A moment hierarchy for spins 5/2 on a polyhedron of 7 triangles and 3 pentagons

All 10 sites have spin s = 5/2. H = Σ J Sᵢ·Sⱼ over 18 bonds:
J = 1 on the path 1–2–…–10, 1–6, 1–10, 2–9, 2–10, 3–5, 4–8, 6–10, 7–10, 8–10
It has 6.0×10⁷ states and 6 site symmetries. Enclose its ground-state energy E₀.

Bounds, including those in the coupled state's steps, are rounded outwards (lower ones down, upper ones up). Gaps and percentages come from the printed bounds.

Luttinger–Tisza. As a matrix, J + diag(μ) ⪰ 0 for μ = 2.01 on {1,7,9}, 2.29 on {2,6,8}, 1.57 on {3,4,5} and 1.51 on {10}. Then H + ½Σ μSᵢ² is a sum of squares, and E₀ ≥ −½Σ μ s(s+1) = −½(3×2.01×8.75 + 3×2.29×8.75 + 3×1.57×8.75 + 1.51×8.75) ≥ −83.650. With s² instead, unentangled states have ⟨H⟩ ≥ −59.750.

Or split H into solvable pieces and their symmetry images, and add up the minima. S(A) sums the spins on the sites A:
  0.25 S(1,2,10)² ≥ 0.25×(1/2)×(3/2) = 0.1875; likewise S(1,6,10)², S(2,9,10)², S(6,7,10)², S(7,8,10)² and S(8,9,10)²
  0.5 S₂·S(1,3) ≥ −0.5×(5/2)×(5 + 1) = −7.5; likewise S₂·S(3,9), S₆·S(1,5), S₆·S(5,7), S₈·S(4,7) and S₈·S(4,9)
  0.5 S(3,4,5)² ≥ 0.5×(1/2)×(3/2) = 0.375
Pairs in several pieces get their full J: 2×0.5 = 1 on 1–2, 1–10, 2–3, 2–10 (and pairs equivalent by symmetry). Subtract the squares' s(s+1) terms, 6×8.75 = 52.5. So E₀ ≥ 6×0.1875 − 6×7.5 + 0.375 − 52.5 = −96.

From above, couple spins of sizes a and b to c (a ⊗ b → c), step by step. In a coupled state Sᵢ acts as gᵢS(A) (projection theorem), with g = 1 at first. Joining A to B adds the energy K times the product S(A)·S(B), where K = Σ J gᵢgⱼ over the bonds between them:
  Align S(1,9) to 5: g = 1/2.
  Align S(4,5) to 5: g = 1/2, inner bonds 1×6.25 = 6.25.
  Align S(6,8) to 5: g = 1/2.
  S(1,9) with S₂, 5 ⊗ 5/2 → 5/2: product (8.75 − 30 − 8.75)/2 = −15, K = 2×1×(1/2) = 1, energy −15; g scales by (30 − 15)/8.75 = 12/7 and −5/7.
  S₃ with S(4,5), 5/2 ⊗ 5 → 5/2: product (8.75 − 8.75 − 30)/2 = −15, K = 2×1×(1/2) = 1, energy −15; g scales by (8.75 − 15)/8.75 = −5/7 and 12/7.
  S(1,2,9) with S₇, 5/2 ⊗ 5/2 → 5: product (30 − 8.75 − 8.75)/2 = 6.25, K = 0, energy 0; g scales by 1/2 and 1/2.
  S(1,2,7,9) with S₁₀, 5 ⊗ 5/2 → 9/2: product (24.75 − 30 − 8.75)/2 = −7, K = 2×1×(3/7) + 1×(−5/14) + 1×(1/2) = 1, energy −7; g scales by (30 − 7)/24.75 = 92/99 and 7/99.
  S(1,2,7,9,10) with S(3,4,5), 9/2 ⊗ 5/2 → 7: product (56 − 24.75 − 8.75)/2 = 11.25, K = 1×(−5/7)×(−230/693) = 1150/4851, energy 2875/1078; g scales by (24.75 + 11.25)/56 = 9/14 and 5/14.
  S(1…5,7,9,10) with S(6,8), 7 ⊗ 5 → 2: product (6 − 56 − 30)/2 = −40, K = 2×1×(138/539)×(1/2) + 2×1×(15/49)×(1/2) + 2×1×(23/77)×(1/2) + 2×1×(1/22)×(1/2) = 977/1078, energy < −36.252.
So E₀ ≤ 6.25 − 2×15 − 7 + 2875/1078 − 36.252 < −64.335, with S = 2.

Matrix-product states of spin 1 keeping 10, 30, 100 and 300 multiplets (6 s) certify E₀ ≤ −68.322, −69.755, −70.071 and −70.099. From below, minimize ⟨H⟩ over moments that obey ⟨O†O⟩ ≥ 0 for O in a growing span of operators, and two commutator conditions that any ground state meets. Quadratics are Sᵢ·Sⱼ, Sᵢ×Sⱼ and the symmetric traceless tensors SᵢᵃSⱼᵇ (also with i = j). Gaps are relative to the best trial energy, −70.099:
  the identity and the 10 spins, which is Luttinger–Tisza with the best μ (12 moments, <0.1 s): E₀ ≥ −83.244, gap 19%
  + quadratics on the 18 bonds (116 moments, <0.1 s): E₀ ≥ −73.347, gap 4.6%
  + quadratics on 42 pairs within distance 2 (216 moments, 0.1 s): E₀ ≥ −72.260, gap 3.1%
  + quadratics on all 45 pairs (216 moments, 0.1 s): E₀ ≥ −72.139, gap 2.9%
  + ⟨[H, Sᵢ·Sⱼ×Sₖ]⟩ = 0 (216 moments, <0.1 s): E₀ ≥ −72.031, gap 2.8%
  + ⟨[O†, [H, O]]⟩ ≥ 0 (216 moments, 0.4 s): E₀ ≥ −71.810, gap 2.4%
  + Sᵢ(Sⱼ·Sₖ) and Sᵢ·Sⱼ×Sₖ on connected sites (1338 moments, 2 s): E₀ ≥ −71.054, gap 1.4%
So −7.1054 ≤ E₀/10 ≤ −7.0099. Entanglement gains at least −59.75 + 70.099 = 10.349, and the enclosure's width, 0.955, is 9.2% of that.

The quadratics gain 11.105 in reaching −72.139. That bound falls to −73.520 (12% of the gain lost) without Sᵢ·Sⱼ, falls to −82.172 (90% of the gain lost) without Sᵢ×Sⱼ and falls to −72.179 (under 1% of the gain lost) without the tensors.

Uncertified mean ⟨Sᵢ·Sⱼ⟩ in the last relaxation (trial state in brackets), for 30 of the 45 pairs:
  distance 1: −5.41 (−5.56) on 6 pairs like 1–2, −4.32 (−4.95) on 3 pairs like 1–10, −5.52 (−5.25) on 3 pairs like 2–3, 0.47 (1.46) on 3 pairs like 2–10, −3.49 (−3.52) on 3 pairs like 3–4
  distance 2: 1.85 (1.59) on 6 pairs like 1–3, 5.28 (5.29) on 3 pairs like 1–7
  distance 3: −0.89 (−0.79) on 3 pairs like 1–4
The pieces' gap of 37% arises as the trial state's unrounded correlations give 0.25 S(1,2,10)² ≈ 2.0 against 0.1875, 0.5 S₂·S(1,3) ≈ −5.4 against −7.5 and 0.5 S(3,4,5)² ≈ 2.6 against 0.375.

With ⟨H⟩ at most the trial energy, quadratics and commutators certify that in any ground state ⟨Sᵢ·Sⱼ⟩, averaged over the 3 pairs like 2–10, is in [−3.55, 4.11], which leaves its sign open. Likewise S(S+1) ≤ 19.3, so the total spin is at most 3.